Building a superpotential for a Coulomb-plus-square-root potential for strangeonium, one function at a time

In the continuum in three dimensions, H = −2∇² + V(r), in GeV and GeV⁻¹, for two quarks of mass 0.5, with V(r) = −0.35/r + 0.7√r. Bound the lowest level E with ℓ = 0 and with ℓ = 1 by factorizing H. Errors are relative to the kinetic energy.

Bounds are rounded outwards (lower ones down, upper ones up). Errors come from the printed numbers, unless stated otherwise.

For ℓ = 0 and any φ(r), let A = d/dr − 1/r + φ. On reduced radial functions H = 2A†A + L, where L = V + 2(φ′ + 2φ/r − φ²), so E ≥ inf L (Barta), as A†A ≥ 0. If the solution of Au = 0 has a finite norm and energy, it gives the upper bound ⟨L⟩. Maximizing inf L is a convex problem. Of 28 candidate terms, each step adds the one that does best and can be rounded and proved in interval arithmetic, with near ties going to the shorter formula. A few of the others, picked by rank, are compared with it, using unrounded and uncertified optima. The tables give each step's bounds, L at a few radii, and the time to round and prove the lower bound. Errors are measured from the middle of the node count's interval.

1. Alone, a constant leaves an error of 42%. Using 1/(10 + r) instead would make it 1.4 times as large, and using e^(−0.1r) instead would make it 1.5 times as large. With φ = 0.4, L = 1.25/r − 0.32 + 0.7√r ≥ 1.284, tightest at r ≈ 2.3. Here u = r exp(−0.4r).
2. Adding e^(−0.2r) removes 96% of the error. That gain would be 99% as large with 1/(5 + r), 94% with r e^(−0.01r²) and under 1% with 1/r. With φ = 0.77 − 0.628e^(−0.2r), L = 2.73/r − 1.1858 + 0.7√r − 2.512e^(−0.2r)/r + 2.18544e^(−0.2r) − 0.788768e^(−0.4r) ≥ 1.4368, tightest at r ≈ 1.6 and 4.4. Here u = r exp(−0.77r − 3.14e^(−0.2r)).
3. Adding r/√(1 + r²) removes 56% of the error. That gain would be 99% as large with r e^(−0.25r²), 45% with r e^(−0.5r) and under 1% with 1/r. With φ = 0.714 − 0.618e^(−0.2r) + 0.0495r/√(1 + r²), L = 2.506/r − 1.019592 + 0.7√r − 2.472e^(−0.2r)/r + 2.012208e^(−0.2r) + 0.297/√(1 + r²) − 0.141372r/√(1 + r²) − 0.763848e^(−0.4r) + 0.122364r e^(−0.2r)/√(1 + r²) − 0.0049005r²/(1 + r²) − 0.099r²/(1 + r²)^(3/2) ≥ 1.4401, tightest at r ≈ 1.5 and 4.0.
4. Adding r e^(−0.1r) removes 46% of the error. That gain would be 86% as large with r e^(−0.01r²). With φ = 1.1 − 1.0066e^(−0.2r) + 0.059r/√(1 + r²) − 0.081r e^(−0.1r), φ′ = 0.20132e^(−0.2r) + 0.059/(1 + r²)^(3/2) + 0.0081(r − 10)e^(−0.1r) and L ≥ 1.4413, tightest at r ≈ 1.9 and 4.9.
5. Adding e^(−r) removes 76% of the error. That gain would be 94% as large with r e^(−0.5r). With φ = 1.272 − 1.132e^(−0.2r) + 0.0186r/√(1 + r²) − 0.10932r e^(−0.1r) − 0.0442e^(−r), φ′ = 0.2264e^(−0.2r) + 0.0186/(1 + r²)^(3/2) + 0.010932(r − 10)e^(−0.1r) + 0.0442e^(−r) and L ≥ 1.44236, tightest at r ≈ 1.7 and 4.3.

A validated node count gives 1.442685794 < E < 1.442685795, with a kinetic energy near 0.377.
step | lower | error | upper | error | L(0.5) | L(1.6) | L(3) | L(4.8) | L(8) | time
1 | 1.284 | 42% | 1.481 | 10% | 2.675 | 1.347 | 1.309 | 1.474 | 1.816 | 10 ms
2 | 1.4368 | 1.6% | 1.44281 | 0.033% | 1.5550 | 1.4369 | 1.4389 | 1.4373 | 1.4810 | 50 ms
3 | 1.4401 | 0.69% | 1.442785 | 0.026% | 1.4424 | 1.4402 | 1.4411 | 1.4414 | 1.4904 | 0.1 s
4 | 1.4413 | 0.37% | 1.4426899 | 0.0011% | 1.4511 | 1.4418 | 1.4424 | 1.4413 | 1.4530 | 0.2 s
5 | 1.44236 | 0.086% | 1.44268654 | 0.00020% | 1.44243 | 1.44239 | 1.44253 | 1.44243 | 1.44755 | 0.4 s

Refitting without one term multiplies the final unrounded error by 17 (a constant), 17 (e^(−0.2r)), 2.4 (r/√(1 + r²)), 7.9 (r e^(−0.1r)) and 4.1 (e^(−r)). At step 5 the dual optimum (uncertified), the lowest-energy distribution that these terms can't rule out, puts probabilities 0.0308, 0.3952, 0.5722 and 0.0018 at r ≈ 0.517, 1.74, 4.27 and 23.8. Its ⟨r⟩ ≈ 3.19 and ⟨V⟩ ≈ 1.07 compare with the true 3.19 and 1.07.

For ℓ = 1, L = V + 2(φ′ + 4φ/r − φ²).

1. Alone, a constant leaves an error of 25%. Using 1/(20 + r) instead would make it 1.3 times as large, and using e^(−0.05r) instead would make it 1.4 times as large. With φ = 0.45, L = 3.25/r − 0.405 + 0.7√r ≥ 1.801, tightest at r ≈ 4.4. Here u = r² exp(−0.45r).
2. Adding 1/(10 + r) removes 99% of the error. That gain would be 98% as large with r e^(−0.05r). With φ = 1.2 − 11.136/(10 + r), L = 9.25/r − 2.88 + 0.7√r − 89.088/(r(10 + r)) + 53.4528/(10 + r) − 225.748992/(10 + r)² ≥ 1.9072, tightest at r ≈ 2.7 and 6.0. Here u = r² (10 + r)^(11.136) exp(−1.2r).
3. Adding r/(4 + r²) removes 47% of the error. That gain would be 98% as large with r e^(−0.01r²). With φ = 1.223 − 11.7/(10 + r) + 0.0846r/(4 + r²), L = 9.434/r − 2.991458 + 0.7√r − 93.6/(r(10 + r)) + 57.2364/(10 + r) + 0.846/(4 + r²) − 0.4138632r/(4 + r²) − 250.38/(10 + r)² + 3.95928r/((10 + r)(4 + r²)) − 0.35271432r²/(4 + r²)² ≥ 1.90793, tightest at r ≈ 2.8 and 6.4.

A validated node count gives 1.90876041 < E < 1.90876042, with a kinetic energy near 0.429.
step | lower | error | upper | error | L(1) | L(3.2) | L(4.9) | L(7.1) | L(10) | time
1 | 1.801 | 25% | 1.936 | 6.3% | 3.545 | 1.863 | 1.808 | 1.918 | 2.134 | 10 ms
2 | 1.9072 | 0.36% | 1.908780 | 0.0046% | 1.9647 | 1.9076 | 1.9076 | 1.9081 | 1.9214 | 40 ms
3 | 1.90793 | 0.19% | 1.9087692 | 0.0020% | 1.91181 | 1.90806 | 1.90842 | 1.90819 | 1.91752 | 0.1 s

At step 3 the dual optimum (uncertified), the lowest-energy distribution that these terms can't rule out, puts probabilities 0.003, 0.340 and 0.657 at r ≈ 0.601, 2.90 and 6.29. Its ⟨r⟩ ≈ 5.12 and ⟨V⟩ ≈ 1.48 compare with the true 5.13 and 1.48.

These factorizations alone put the excitation energy between 0.4652 and 0.4665.